A static Holstein distortion of the attractive Hubbard model on a chain with triangles and eight sites per cell at n = 7/4

Spin-½ electrons move on an infinite one-dimensional lattice with sites A, B, C, D, E, F, G and L in each cell. Each cell's bonds, with the far end's cell offset in brackets, are of three types:
  α: A–B, A–C, B–D, C–D, E–F, E–G, F–L, G–L
  β: A–D, E–L
  γ: A–L, E–D(1)
Coordination numbers are 4 for A, D, E and L, and 2 for B, C, F and G.

  H = −Σ_bonds t T_ij + Σ_sites U d_i,

with T_ij = Σ_σ (c†_iσ c_jσ + h.c.), n_i = n_i↑ + n_i↓ and d_i = n_i↑ n_i↓. Here t = 1 and U = −2. There are n = 7/4 electrons per site, or 14 per cell, and e is the ground-state energy per site. A static distortion adds u n_i to H on A and D, and subtracts it on E and L, at an elastic cost Ku² per site, with |u| ≤ 4. For which K does the minimum of Φ = e(u) + Ku² provably lie at u ≠ 0, and where?

Bounds on e, Φ and |u| are rounded outwards (lower ones down, upper ones up), and the limits on K down; a tiny safety margin can shift even round values. Gaps come from the printed numbers.

Lower bounds come from Anderson's argument. In a symmetry-averaged state equivalent terms have equal means, so one cell of H − μ Σ n_i has the same mean as any cluster operator h with the same total coefficient for each type of term. That mean is at least the lowest level of h over all particle numbers, or the sum of these if several clusters share h. The equivalent sites are A ~ D ~ E ~ L and B ~ C ~ F ~ G. At u ≠ 0 only the symmetries that keep the distortion count, so some types split. The coefficients are optimized on the sites A0 B0 D0 L0 (I) and E0 F0 G0 L0 (II), and then on A0 B0 C0 D0 E0 F0 G0 L0, there with T_ij and S_i·S_j allowed on further pairs (S_i the spin at i), in 3 s a point. Sites are named by position, so B1 is site B of cell 1. Upper bounds are from matrix-product states of bond dimension up to 56. The gap between the two is given relative to the energy 0.3513 that the undistorted trial state gains over uncorrelated sites, filled at random so as to minimize just the on-site terms. At u = 0 these have energy −1.7500.

At u = 0, with sites numbered from 1 as listed, the coefficients on four sites, at μ = 0.5, round to
  h on I = −4.19 T_12 − 3.81 T_23 − 2 T_13 − 2 T_14 − 6.87 d_1 + 0.47 d_3 − 1.6 d_4 − 8 d_2 + 0.45 n_1 − 1.98 n_3 − 0.47 n_4 − 2 n_2.
  h on II = 0, so it is unused.
With 0, 1, 2, … electrons the lowest levels are about 0.00, −8.22, −19.30, −20.90, −23.86, −23.90, −23.995, −24.001, −24.000 on I; 0.000, 0.000, 0.000, 0.000, 0.000, 0.000, 0.000, 0.000, 0.000 on II. The proved minima give e ≥ [−24.0011 − 0.0001 + 0.5 × 14]/8 ≥ −2.1252. A separate certificate, not shown, has less rounded coefficients, and its own minima over all particle numbers give −2.1248.

At u = 2, the coefficients on four sites, at μ = 1.87, round to
  h on I = −2.08 T_12 − 1.92 T_23 − T_13 − 2 T_14 − 4.22 d_1 + 0.22 d_3 − 4 d_2 − 4 d_4 + 1.06 n_1 − 0.8 n_3 − 5.74 n_4 − 3.74 n_2.
  h on II = −4(T_12 + T_13 + T_24 + T_34)/4 − T_14 − 4(d_2 + d_3)/2 − 2(n_1 + n_4)/2 − 3.74(n_2 + n_3)/2.
The levels are about 0.00, −6.57, −16.29, −21.75, −29.76, −30.09, −30.446, −30.443, −30.440 on I; 0.00, −3.94, −8.24, −10.70, −14.14, −14.75, −15.480, −15.480, −15.480 on II. The proved minima give e ≥ [−30.4462 − 15.4801 + 1.87 × 14]/8 ≥ −2.4683.

The table's other lower bounds, including all those on 8 sites, come from separate certificates that are not shown. Unless stated otherwise, what follows uses the better lower bound in each row.
u | lower bound, 4 sites | lower bound, 8 sites | upper bound | gap
0 | −2.1248 | −2.1077 | −2.1013 | 1.8%
0.25 | −2.1401 | −2.1211 | – | –
0.5 | −2.1683 | −2.1537 | −2.1481 | 1.6%
1 | −2.2542 | −2.2447 | −2.2401 | 1.3%
1.5 | −2.3573 | −2.3506 | −2.3469 | 1.1%
2 | −2.4683 | −2.4633 | −2.4603 | 0.85%
2.5 | −2.5836 | −2.5797 | −2.5772 | 0.71%
3 | −2.7015 | −2.6983 | −2.6963 | 0.57%
4 | −2.9416 | −2.9395 | – | –

The lattice distorts if some trial state has Φ below the lower bound at u = 0:
  u = 0.5: (−2.1077 + 2.1481)/0.5² proves it for K < 0.161
  u = 1: (−2.1077 + 2.2401)/1² proves it for K < 0.132
  u = 1.5: (−2.1077 + 2.3469)/1.5² proves it for K < 0.106
  u = 2: (−2.1077 + 2.4603)/2² proves it for K < 0.088
  u = 2.5: (−2.1077 + 2.5772)/2.5² proves it for K < 0.075
  u = 3: (−2.1077 + 2.6963)/3² proves it for K < 0.065
So u ≠ 0 for every K < 0.161. The bound from four sites would reach K < 0.115. If the trial energy at u = 0 were exact, the limit would be 0.187.

A symmetry reverses u, and e is concave in u since H is linear in it. So between grid points e lies above the chords of the lower bounds. At K = 0.13 the best trial state has Φ ≤ −2.1481 + 0.13 × 0.5² ≤ −2.1156.
range of u | slope of the chord | Φ is at least | verdict
0 to 0.25 | −0.0536 | −2.1133 | excluded
0.25 to 0.5 | −0.1304 | −2.1212 | possible
0.5 to 1 | −0.182 | −2.1264 | possible
1 to 1.5 | −0.2118 | −2.1147 | excluded
1.5 to 2 | −0.2254 | −2.0581 | excluded
2 to 2.5 | −0.2328 | −1.9433 | excluded
2.5 to 3 | −0.2372 | −1.7672 | excluded
3 to 4 | −0.2412 | −1.5283 | excluded
Solving for the crossings, and rounding outwards, leaves 0.29 ≤ |u| ≤ 0.99.

At K = 0.089, u = 1 gives Φ ≤ −2.1511, which leaves 0.79 ≤ |u| ≤ 1.49. At K = 0.3, u = 0 gives Φ ≤ −2.1013, which leaves |u| ≤ 0.29. At K = 0.8, u = 0 gives Φ ≤ −2.1013, which leaves |u| ≤ 0.13.